When do the charges 3 and −4 bind the state (0,0,2)?

An electron in ℝ³ has H = −½Δ − 3/r_A + 4/r_B in atomic units, with A and B fixed R apart. In ξ = (r_A+r_B)/R and η = (r_B−r_A)/R, that state has axial angular momentum m = 2, no node in ξ and no node in η. We enclose the critical distance R* beyond which its energy E is negative.

Bounds are rounded outwards (lower ones down, upper ones up). Gaps and percentages come from the printed bounds, and the last table's shares are rounded down.

Far apart it is A's n = 3 parabolic state with n₁ = 0 and n₂ = 0, and E ≈ −1/2 + 4/R, whose first two terms cancel at R = 8. By scaling, a level once bound stays so as R grows. At zero energy, 2r_Ar_B·H splits into X = −∂(ξ²−1)∂ + 4/(ξ²−1) + Rξ and Y = −∂(1−η²)∂ + 4/(1−η²) − 7Rη. The state is bound exactly when X's lowest eigenvalue α and Y's lowest β have α + β < 0.
Put κ² = 2R and x = κ(ξ−1). Expand in Laguerre functions, f = x e^(−x/2) Σ cₖLₖ⁽²⁾(x), whose squared norms go as the binomials C(k+2,2). X is the diagonal κ(2k+3) + κ²/2 + ¼, plus D†D with D = x d/dx + ½, minus 2κ/(x+2κ). D†D is a sum of squares, Σ ¼C(k+2,2)[k·cₖ₋₁ − (k+3)cₖ₊₁]². The last term is −1 plus more squares, since f²x/(x+2κ) is the minimum of (f−d)² + xd²/(2κ) over a second series d with coefficients dₖ. On series Σ (2l+1)uₗPₗ⁽²⁾(η) of associated Legendre functions, Y has the form Σ C(l+2,4)[(2l+1)(l²+l−7R)uₗ² + 7R(l+3)(uₗ−uₗ₊₁)²]. Dropping squares lowers every eigenvalue, setting coefficients to zero raises it, and the negative pivots of Gaussian elimination count a form's negative eigenvalues. Forms are shown rounded, but their pivots come from the exact ones.

Take κ = 3.6, so R = 6.48, and drop the squares that reach k ≥ 3 or l ≥ 8. X − 17 leaves a tail ≥ 21.1 and
−0.47c₀² + 20.19c₁² + 83.58c₂² + 0.25(3c₁)² + 0.75(c₀ − 4c₂)² + (c₀ − d₀)² + 3(c₁ − d₁)² + 6(c₂ − d₂)² + 0.4167(d₀ − d₁)² + 1.667(d₁ − d₂)²,
with the pivots 1.42 (d₀), 0.574 (c₀), 4.81 (d₁), 23.6 (c₁), 7.04 (d₂), 79.2 (c₂), so α ≥ 17. Y + 17 leaves a tail ≥ 43.6 and this matrix:
l | diagonal | to l+1 | pivot
2 | 115 | −226.8 | 115
3 | 1015 | −1361 | 568
4 | 4995 | −4763 | 1733
5 | 18095 | −12701 | 5007
6 | 53690 | −28577 | 21471
7 | 80816 | – | 42782
With no negative pivot, β ≥ −17, so R* ≥ 6.48.

Take κ = 3.7, so R = 6.845, and zero the coefficients with k ≥ 3 or l ≥ 8. X − 18.3 leaves the form
−1.105c₀² + 18.89c₁² + 82.17c₂² + 0.25(3c₁)² + 0.75(c₀ − 4c₂)² + 1.5(2c₁)² + 2.5(3c₂)² + (c₀ − d₀)² + 3(c₁ − d₁)² + 6(c₂ − d₂)² + 0.4054(d₀ − d₁)² + 1.622(d₁ − d₂)² + 4.054d₂²,
with the pivots 1.41 (d₀), −0.0665 (c₀), 6.16 (d₁), 28.7 (c₁), 11.2 (d₂), 229 (c₂), so α < 18.3. Y + 18.3 leaves this matrix:
l | diagonal | to l+1 | pivot
2 | 121.5 | −239.6 | 122
3 | 1061 | −1437 | 588
4 | 5171 | −5031 | 1657
5 | 18596 | −13416 | 3320
6 | 54873 | −30186 | 666
7 | 140427 | – | −1.23×10⁶
With one negative pivot, β < −18.3, so R* < 6.845.

With R tuned, longer cuts close in on R*:
Laguerre terms | Legendre terms | R* ≥ | R* < | gap/R* | time
2 | 2 | 2.9 | 15.8 | 191% | 10 ms
2 | 4 | 5.48 | 7.03 | 23% | 10 ms
2 | 6 | 6.51 | 6.79 | 4.1% | 10 ms
3 | 6 | 6.726 | 6.763 | 0.55% | 10 ms
4 | 8 | 6.7534 | 6.7596 | 0.092% | 20 ms
6 | 8 | 6.75856 | 6.75884 | 0.0041% | 20 ms
9 | 10 | 6.75879491 | 6.75879550 | 8.7×10⁻⁶% | 30 ms
The estimate 8 was 18% too large.

Past 6.76, separation at E < 0 encloses the energy:
R | E | share of −1/2, at least | large-R series
7.4 | [−0.0283, −0.0282] | 5.6% | 0.0405
8.8 | [−0.0851, −0.0850] | 17% | −0.0455
11 | [−0.156, −0.155] | 31% | −0.136
14 | [−0.224, −0.223] | 44% | −0.214
20 | [−0.303, −0.302] | 60% | −0.300
34 | [−0.383, −0.382] | 76% | −0.382